⁸⁰Zr in the p1/2–g9/2 shell model with pairing and quadrupole forces, spin 6

⁸⁰Zr is modelled as two protons and two neutrons outside an inert ⁷⁶Sr core, in the finite basis of the orbits 1p1/2 and 0g9/2 at ε = 0 and 0.9 MeV. They interact only through isovector pairing of time-reversed states, with G = 0.25 MeV (so that a J = 0 pair in one orbit gains (j + ½)G), and the force −0.025 MeV·(r₁r₂/b²)² P₂(cos θ₁₂) between distinct nucleons, for oscillator orbitals of length b. Bound E, the lowest of the 39 levels with spin I = 6 and either parity.

After allowing for any numerical error, bounds are rounded outwards (lower ones down, upper ones up). Gaps come from the printed numbers, and each set of other percentages is rounded to sum to 100%, counting any unlisted rest.

Diagonal elements of the interaction V, in MeV:
p1/2–p1/2, J = 0, 1: −0.25, 0
p1/2–g9/2, J = 4, 5: 0, 0 (T = 0) and 0, 0 (T = 1)
g9/2–g9/2, J = 0…9: −1.43, −0.16, −0.12, −0.06, −0.003, 0.05, 0.09, 0.09, 0.03, −0.10
Between J = 0 pairs in p1/2, g9/2, V ≈ [−0.25, −0.56; −0.56, −1.43].

Average over all determinants of protons (p1/2)², neutrons (p1/2)². Pair counts times means of the unrounded V, isospin 0 then 1, are 3·0 + 3·(−0.250) for p1/2–p1/2. With Σε = 0, this centroid, taken without regard to spin, is −0.75.

H is the sum over 6 pairs of V + (ε₁ + ε₂)/3, whose lowest eigenvalues, with their (J, T), are at least −1.173 (0⁺, 1), −0.001 (1⁺, 0), 0.088 (0⁺, 1) and 0.299 (4⁻, 0). So E ≥ 6·(−1.173) ≥ −7.04. By Yang's bound one pair state holds at most 4·22/(2·24) = 11/6 pairs, so filling the multiplets gives E ≥ (11/2)·(−1.173) + (1/2)·(−0.001) ≥ −6.46.

Minimizing ⟨H⟩ over two-body density matrices that obey necessary conditions gives a lower bound. Coupled to good angular momentum, the matrix has 18 entries, with ⟨I²⟩ = 42 (which fixes the spin only on average). D, Q and G require ⟨O†O⟩ ≥ 0 for O = aa, a†a† and a†a, and T1 and T2 require ⟨O†O + OO†⟩ ≥ 0 for a†a†a† and a†a†a, in blocks labelled by the rank, parity and isospin of O. Where a row's optimum clearly violates a block not yet imposed, one is named.
conditions | blocks, largest size | E ≥ | gap | violated eigenvalue | time
D | 14, 2 | −3.51 | 282% | G(1⁺, 0): −0.76 | 10 ms
DQ | 28, 2 | −3.51 | 282% | G(1⁺, 0): −0.76 | 30 ms
DG | 38, 2 | −1.35 | 152% | T2(1/2⁻, 3/2): −0.072 | 40 ms
DQG | 52, 2 | −1.35 | 152% | T2(1/2⁻, 3/2): −0.072 | 50 ms
+T1 | 93, 5 | −1.35 | 152% | T2(1/2⁻, 3/2): −0.072 | 0.1 s
+T2 | 140, 16 | −0.98 | 130% | – | 0.4 s
From above, diagonalization in the better parity sector (105 states, 60 ms) gives 1.17. So −0.98 ≤ E ≤ 1.17 MeV, with the lower bound from the +T2 row, whose own certificate isn't printed. Gaps to that upper bound are shares of 1.66 MeV, the depth of V's lowest eigenvalue.

In the trial state, the DQG certificate's squares make up its gap of 2.52 MeV (G 78%, D 22%). Of its 24 G blocks, these matter most. Listed, from unrounded values, are the lowest eigenvalue at the DQ optimum, the MeV lost if the block is dropped, its squares' value in the trial state, and the main transitions in its leading square.
block | eigenvalue | loss | value | transitions
(1⁺, 0) | −0.76 | 0.28 | <0.001 | 100% p1/2→p1/2
(5⁻, 0) | −0.23 | 0.20 | 0.47 | 88% g9/2→p1/2, 12% p1/2→g9/2
(4⁻, 0) | −0.23 | 0.19 | 0.37 | 87% g9/2→p1/2, 13% p1/2→g9/2
(1⁺, 1) | −0.09 | 0.050 | 0.31 | 99% g9/2→g9/2
(5⁺, 0) | −0.05 | 0.048 | 0.60 | 100% g9/2→g9/2
(0⁺, 1) | 0.0007 | 0.045 | 0.03 | 69% g9/2→g9/2, 31% p1/2→p1/2
(7⁺, 0) | −0.06 | 0.011 | 0.14 | 100% g9/2→g9/2

The orbits' occupations (uncertified), and the number of pairs in the fullest J = 0 isotriplet:
optimum | p1/2 | g9/2 | pairs
DQ | 1.52 | 2.48 | 4.14
DQG | 2.42 | 1.58 | 2.42
+T1 | 2.42 | 1.58 | 2.42
+T2 | 2.53 | 1.47 | 2.28
diagonalization | 1.25 | 2.75 | 1.07

With ⟨H⟩ ≤ 1.17 added, the last rung proves that the lowest state has, on average, 0.00 to 3.39 nucleons in p1/2 and 0.61 to 4.00 in g9/2. So p1/2 holds at least 0.61 fewer than the 4 of simple filling.